Choosing moments to bound the energy of the dianion of heptalene in the Pariser–Parr–Pople model

The neutral parent is C₁₂H₁₀, with the SMILES C1=CC=C2C=CC=CC=C2C=C1. Its 12 carbons, numbered in that order, have one π orbital each, and the 13 bonds are 1–2–…–12, 1–12 and 4–10. The Hamiltonian is H = −t Σ hᵢⱼ + U Σ nᵢ↑nᵢ↓ + Σ Vᵢⱼ(nᵢ − 1)(nⱼ − 1), where hᵢⱼ = Σσ (c†ᵢσ cⱼσ + h.c.) hops along a bond. Here t = 2.4 eV and U = 11.26 eV. The geometry is idealized as flat, with bonds of 1.4 Å and regular rings. The last sum has each pair of atoms once. At r Å apart, Vᵢⱼ is Ohno's form U/√(1 + (Ur/14.4)²) rounded to 0.01 eV, which at the shortest distances gives 7.59 eV at 1.40 Å, 5.68 eV at 2.19 Å and 5.09 eV at 2.523 Å.

E₀ is the lowest energy of this finite lattice model with 14 π electrons. Which of 10 families of constraints raise a lower bound on it most cheaply?

Bounds are rounded outwards (lower ones down, upper ones up). Unless stated otherwise, gaps and percentages come from the printed numbers.

The Hückel levels are −5.468, −4.157, −3.555, −3.162, −2.400, 0, 0.747, 1.691, 2.400, 4.157, 4.539 and 5.208 eV, so 14 free electrons close a shell below a gap of 0.944 eV, at a total of −35.99 eV. With the interaction, the best determinant found, which breaks spin symmetry with |n↑ − n↓| up to 0.41, gives E₀ ≤ −1.835 eV, and a Lanczos vector of spin 0 over 627,264 determinants gives E₀ ≤ −3.560 eV. Their difference, 1.725 eV, serves as the correlation energy.

A ground state makes the matrix ⟨A†B⟩ positive semidefinite for A, B in any list of operators, and has ⟨A†(Σnᵢ − 14)⟩ = 0, so the least ⟨H⟩ under these conditions is a lower bound. The first list has 1, cᵢσ, nᵢ, nᵢ↑nᵢ↓, cᵢ↑cᵢ↓, the spins Sᵢ and their adjoints. Averaging over spin rotations and the four permutations of the atoms that preserve H leaves 147 unknown moments, and the bound is −12.787 eV. No state has the optimal moments found. They make atom 4 empty, single and double with probabilities p₀ = 0.000, p₁ = 0.931 and p₂ = 0.069, for which Cauchy–Schwarz limits √(⟨h₃₄⟩² + ⟨h₄₅⟩² + ⟨h₄,₁₀⟩²) to √(8p₁)(√p₀ + √p₂) = 0.72, yet they have √(1.278² + 1.278² + 0.472²) = 1.87.

At atom 4 the equations of motion are
  [c₄↑, H] = −2.4c₃↑ − 2.4c₅↑ − 2.4c₁₀↑ + 11.26n₄↓c₄↑ + φc₄↑,
  [n₄↓c₄↑, H] = 11.26n₄↓c₄↑ + φn₄↓c₄↑ − 2.4(n₄↓c₃↑ − S⁻₄c₃↓ + c†₃↓c₄↑c₄↓) − 2.4(n₄↓c₅↑ − S⁻₄c₅↓ + c†₅↓c₄↑c₄↓) − 2.4(n₄↓c₁₀↑ − S⁻₄c₁₀↓ + c†₁₀↓c₄↑c₄↓),
where φ = 7.59(n₃ − 1) + 7.59(n₅ − 1) + 7.59(n₁₀ − 1) + 5.09(n₂ − 1) + … is the potential of the other atoms.
They suggest some of these 10 candidates, each taken together with adjoints, spin-rotated images and i ↔ j:
- Hubbard operators: nᵢ↓cᵢ↑ on the 12 atoms
- spin-flip hops: c†ᵢ↑cⱼ↓ on the 13 bonds
- triplet pairs: cᵢ↑cⱼ↑ on the 13 bonds
- spin-dressed electrons: Sᶻᵢcⱼ↑ + S⁻ᵢcⱼ↓ on the 13 bonds
- charge-dressed electrons: nᵢcⱼ↑ on the 13 bonds
- electron triples: cᵢ↑cᵢ↓cⱼ↑ on the 13 bonds
- distant spin dressings: Sᶻᵢcₖ↑ + S⁻ᵢcₖ↓ on the 16 pairs i, k two bonds apart
- two-site density matrices: ρ ⪰ 0 on the 13 bonds
- three-site density matrices: ρ ⪰ 0 on the 16 connected triples
- stationarity conditions: ⟨[H, A†B]⟩ = 0, true of any eigenstate, for A and B of the form cᵢ↑ or nᵢ↓cᵢ↑

Each round tries every candidate left. The table gives the share of the remaining gap that it closes, and in brackets the moments that it adds. Of those that close at least 2% and a third of the round's largest share, the best per added moment is kept. A row ends when its family is kept. We stop after six rounds. Figures for sets whose bounds aren't printed use unrounded values.

candidate | round 1 | round 2 | round 3 | round 4 | round 5 | round 6
Hubbard operators | 36% (55) | 30% (44)
spin-flip hops | 0% (88) | 4% (81) | 0% (81) | 0% (81) | 0% (63) | 0% (63)
triplet pairs | 0% (24) | 0% (24) | 0% (24) | 0% (24) | 0% (19) | 0% (19)
spin-dressed electrons | 0% (160) | 14% (149) | 5% (214) | 13% (341) | 11% (291)
charge-dressed electrons | 17% (160) | 8% (149) | 38% (214)
electron triples | 0% (108) | 0.1% (100) | 0% (100) | 0% (90) | <0.1% (69) | <0.1% (69)
distant spin dressings | 0% (218) | 1% (218) | 4% (282) | 9% (460) | 8% (431) | 8% (587)
two-site density matrices | 25% (11)
three-site density matrices | 49% (312) | 31% (301) | 19% (288) | 10% (241)
stationarity conditions | 0% (60) | 0% (60) | 0% (60) | 0% (60) | 0% (60) | 0% (60)

round | added | moments | largest block | seconds for the kept set | E₀ ≥ | gap/correlation energy
1 | two-site density matrices | 158 | 8 | 0.2 | −10.439 | 399%
2 | Hubbard operators | 202 | 8 | 0.2 | −8.384 | 280%
3 | charge-dressed electrons | 416 | 15 | 0.6 | −6.571 | 175%
4 | three-site density matrices | 657 | 15 | 1.2 | −6.273 | 157%
5 | spin-dressed electrons | 948 | 22 | 3.9 | −5.970 | 140%
6 | distant spin dressings | 1535 | 30 | 10 | −5.772 | 128%

The charge-dressed electrons work together with the Hubbard operators: they raise the bound by 0.558 eV in round 2, but by 1.813 eV in round 3. Once the Hubbard operators are in, the gain from spin-dressed electrons falls from 0.979 eV to 0.218 eV. Leaving one family out of the final set multiplies its gap by 1.00 (two-site density matrices), 1.41 (Hubbard operators), 1.54 (charge-dressed electrons), 1.09 (three-site density matrices), 1.12 (spin-dressed electrons) and 1.09 (distant spin dressings).

Here are some uncertified moments of the optima found, beside the symmetry-averaged trial state's. Spin correlations are left out where the energy needn't fix them yet.

moment | round 1 | round 2 | round 6 | trial state
⟨n₁⟩ | 1.198 | 1.198 | 1.204 | 1.166
⟨n₂⟩ | 1.215 | 1.196 | 1.197 | 1.229
⟨n₃⟩ | 1.157 | 1.188 | 1.182 | 1.169
⟨n₄⟩ | 1.058 | 1.033 | 1.040 | 1.039
⟨n₁↑n₁↓⟩ | 0.253 | 0.321 | 0.315 | 0.301
⟨n₂↑n₂↓⟩ | 0.243 | 0.296 | 0.307 | 0.336
⟨n₃↑n₃↓⟩ | 0.192 | 0.295 | 0.297 | 0.292
⟨n₄↑n₄↓⟩ | 0.129 | 0.225 | 0.228 | 0.227
⟨h₁₂⟩ | 1.216 | 1.195 | 1.148 | 1.186
⟨h₂₃⟩ | 1.122 | 1.133 | 1.143 | 1.068
⟨h₃₄⟩ | 1.272 | 1.200 | 1.142 | 1.222
⟨h₄,₁₀⟩ | 0.521 | 0.622 | 0.680 | 0.416
⟨S₁·S₂⟩ | – | – | −0.180 | −0.176
⟨S₂·S₃⟩ | – | – | −0.178 | −0.147
⟨S₃·S₄⟩ | – | – | −0.189 | −0.207
⟨S₄·S₁₀⟩ | – | – | −0.074 | −0.033

The mean occupations per one-electron orbital, each rounded on its own, are:

level | round 1 | round 2 | round 6 | trial state
−5.468 | 2.000 | 1.998 | 1.985 | 1.983
−4.157 | 2.000 | 1.998 | 1.985 | 1.983
−3.555 | 1.999 | 1.997 | 1.988 | 1.973
−3.162 | 1.995 | 1.995 | 1.986 | 1.959
−2.400 | 1.999 | 1.998 | 1.985 | 1.964
0.000 | 1.996 | 1.948 | 1.892 | 1.840
0.747 | 1.993 | 1.702 | 1.553 | 1.819
1.691 | 0.005 | 0.226 | 0.374 | 0.175
2.400 | 0.001 | 0.099 | 0.143 | 0.188
4.157 | 0.004 | 0.016 | 0.045 | 0.047
4.539 | 0.0003 | 0.012 | 0.038 | 0.039
5.208 | 0.007 | 0.011 | 0.026 | 0.031

With the multipliers checked in interval arithmetic, the families kept give −5.772 ≤ E₀ ≤ −3.560 eV. For the plain Hubbard model on the same graph, in units of t, here is the bracket with the first list and Hubbard operators, and the share of it that one more family closes.

model | Hubbard, U = 1t | Hubbard, U = 2t | Hubbard, U = 4t
E₀ ≤ | −11.097 | −7.552 | −1.360
E₀ ≥ | −11.372 | −8.304 | −2.932
spin-flip hops | 0% | 0% | 0%
triplet pairs | 0% | 0% | 0%
spin-dressed electrons | 49% | 52% | 52%
charge-dressed electrons | 14% | 14% | 16%
electron triples | 0% | 0% | 0%
distant spin dressings | 44% | 37% | 29%
two-site density matrices | 0% | 1% | 11%
three-site density matrices | 10% | 22% | 37%
stationarity conditions | <0.1% | 0.1% | 0.1%